18 strictly correlated electrons in a dome-shaped dot

In the continuous plane, 18 electrons have a density ρ ∝ (1 − r²/4)² for r < 2. Pairs at distance d repel with w = 1/d − 1/√(d² + 4). V is the least mean repulsion of any plan, a joint distribution of the 18 positions with density ρ.

Bounds on V are rounded outwards (lower ones down, upper ones up), and percentages come from the printed numbers unless stated otherwise.

A first bound uses only ∫r²ρ = 18·1 = 18. As Σ_{i<j} d² = 18Σ|r_i|² − |Σr_i|², the mean d² of the 153 pairs is at most (2/17)·18 ≈ 2.12, and since w is falling and convex in d², V is at least 153 times w at that d²: V ≥ 43.2.

Upper bounds. The mean number N(r) within r is 1, 2, … at r = 0.275, 0.392, 0.486, 0.567, 0.641, 0.711, 0.778, 0.844, 0.908, 0.973, 1.04, 1.11, 1.18, 1.26, 1.34, 1.44, 1.57. Cut ρ into 1800 thin annuli of equal weight, deal them into 100 equally likely configurations, optimize each one's angles and rotate it at random. Placing electrons at N(r) = t, 1 + t, 2 + t, … for 0 < t < 1 gives V ≤ 77.741, the zigzag t, 2 − t, 2 + t, 4 − t, 4 + t, … gives 77.624, and annealing the deal gives 77.480 (13 s).

Lower bounds. Suppose w ≥ g = u(r) + u(r′) + Σ_{l≤L} K_l(r, r′) cos lθ at all radii and mutual angles θ, where each kernel K_l is positive semidefinite. Summed over all pairs and self-pairs, its term is a sum of squared multipole moments, which average at least those of ρ (zero for l > 0). So V ≥ 17∫ρu + ½∬ρρK₀ − ½Σ∫ρK_l(r, r). A semidefinite program finds g in 20 radial splines, and interval arithmetic checks it everywhere, lowering it slightly where needed. Gaps to the best plan are relative to its repulsion:
L | unknowns | V ≥ | gap | time | g at r = r′ = 0.91
0 | 210 | 37.152 | 52% | 6 s | 0.180
1 | 420 | 58.654 | 24% | 9 s | 0.355 + 0.281 cos θ
2 | 630 | 68.790 | 11% | 9 s | 0.482 + 0.471 cos θ + 0.168 cos 2θ
3 | 840 | 73.579 | 5.0% | 7 s | 0.572 + 0.611 cos θ + 0.279 cos 2θ + 0.102 cos 3θ
4 | 1050 | 75.794 | 2.2% | 8 s | 0.636 + 0.710 cos θ + 0.362 cos 2θ + 0.167 cos 3θ + 0.058 cos 4θ
6 | 1470 | 77.230 | 0.32% | 14 s | 0.713 + 0.838 cos θ + 0.468 cos 2θ + 0.253 cos 3θ + 0.127 cos 4θ + 0.056 cos 5θ + 0.018 cos 6θ
8 | 1890 | 77.382 | 0.13% | 18 s | 0.737 + 0.878 cos θ + 0.503 cos 2θ + 0.283 cos 3θ + 0.152 cos 4θ + 0.076 cos 5θ + 0.033 cos 6θ + 0.011 cos 7θ + 0.002 cos 8θ
12 | 2730 | 77.384 | 0.12% | 29 s | 0.736 + 0.876 cos θ + 0.502 cos 2θ + 0.282 cos 3θ + 0.152 cos 4θ + 0.075 cos 5θ + 0.033 cos 6θ + 0.012 cos 7θ + 0.003 cos 8θ
Terms of g under 0.0005 in size are left out.

So 77.384 ≤ V ≤ 77.480. What follows is uncertified. In the best plan, multipole fluctuations account for 4% of the unrounded gap (l = 0), 7% (l = 1), 5% (l = 2), 4% (l = 3), 5% (l = 4) and 2% (l = 6). The rest is any other l, w − g on the plan's pairs, and discretization.

The bound's derivative approximates the Kantorovich potential v = δV/δρ; a trap −v would balance the repulsion. The last three columns are averages over the best plan, for an electron at r and for the count within r:
r | N(r) | ρ | v − v(1.8) | outward force | distance to nearest neighbour | count's variance
0.12 | 0.19 | 4.3 | 11.1 | 1.6 | 0.49 | 0.2
0.21 | 0.59 | 4.2 | 10.9 | 2.8 | 0.51 | 0.2
0.44 | 2.49 | 3.9 | 9.91 | 5.8 | 0.52 | 0.3
0.59 | 4.30 | 3.6 | 8.96 | 7.2 | 0.51 | 0.6
0.72 | 6.13 | 3.3 | 7.97 | 8.1 | 0.53 | 0.1
0.85 | 8.10 | 2.9 | 6.88 | 8.9 | 0.56 | 0.4
0.97 | 9.95 | 2.5 | 5.80 | 9.2 | 0.58 | 0.5
1.1 | 11.89 | 2.1 | 4.62 | 8.9 | 0.64 | 0.3
1.2 | 13.28 | 1.8 | 3.75 | 8.4 | 0.63 | 1.3
1.4 | 15.61 | 1.1 | 2.20 | 6.9 | 0.76 | 0.4
1.6 | 17.16 | 0.56 | 0.964 | 5.4 | 0.83 | 0.4
1.8 | 17.88 | 0.16 | 0 | 4.1 | 0.98 | 0.1

How closely the rounded series for g follow w at r = r′ = 0.91 (rounded and not yet lowered, they can slightly exceed it):
θ | w | L = 1 | L = 2 | L = 4 | L = 12
15° | 3.713 | 0.626 | 1.082 | 1.782 | 2.307
30° | 1.636 | 0.598 | 0.974 | 1.403 | 1.560
45° | 0.964 | 0.554 | 0.815 | 0.962 | 0.962
60° | 0.644 | 0.496 | 0.634 | 0.614 | 0.640
75° | 0.465 | 0.428 | 0.458 | 0.417 | 0.464
90° | 0.357 | 0.355 | 0.314 | 0.332 | 0.356
105° | 0.287 | 0.282 | 0.215 | 0.286 | 0.288
120° | 0.242 | 0.215 | 0.163 | 0.238 | 0.241
150° | 0.193 | 0.112 | 0.158 | 0.173 | 0.193
180° | 0.180 | 0.074 | 0.179 | 0.179 | 0.181

Each program's dual is a relaxed pair distribution. In any plan 18 + 2⟨Σ_{i<j} cos lθ⟩ is a mean square, but these distributions need to keep it nonnegative only for l ≤ L:
l | L = 1 | L = 2 | L = 4 | L = 12 | plan
1 | 0.1 | 0.2 | 0.1 | 0.04 | 0.04
2 | −279 | 0.6 | 1.2 | 1.1 | 1.4
3 | 66 | −266 | 0.5 | 2.8 | 1.9
4 | 301 | 83 | 5 | 1.1 | 0.7
5 | −60 | 43 | −217 | 2.4 | 3
6 | −240 | 263 | 101 | 23 | 16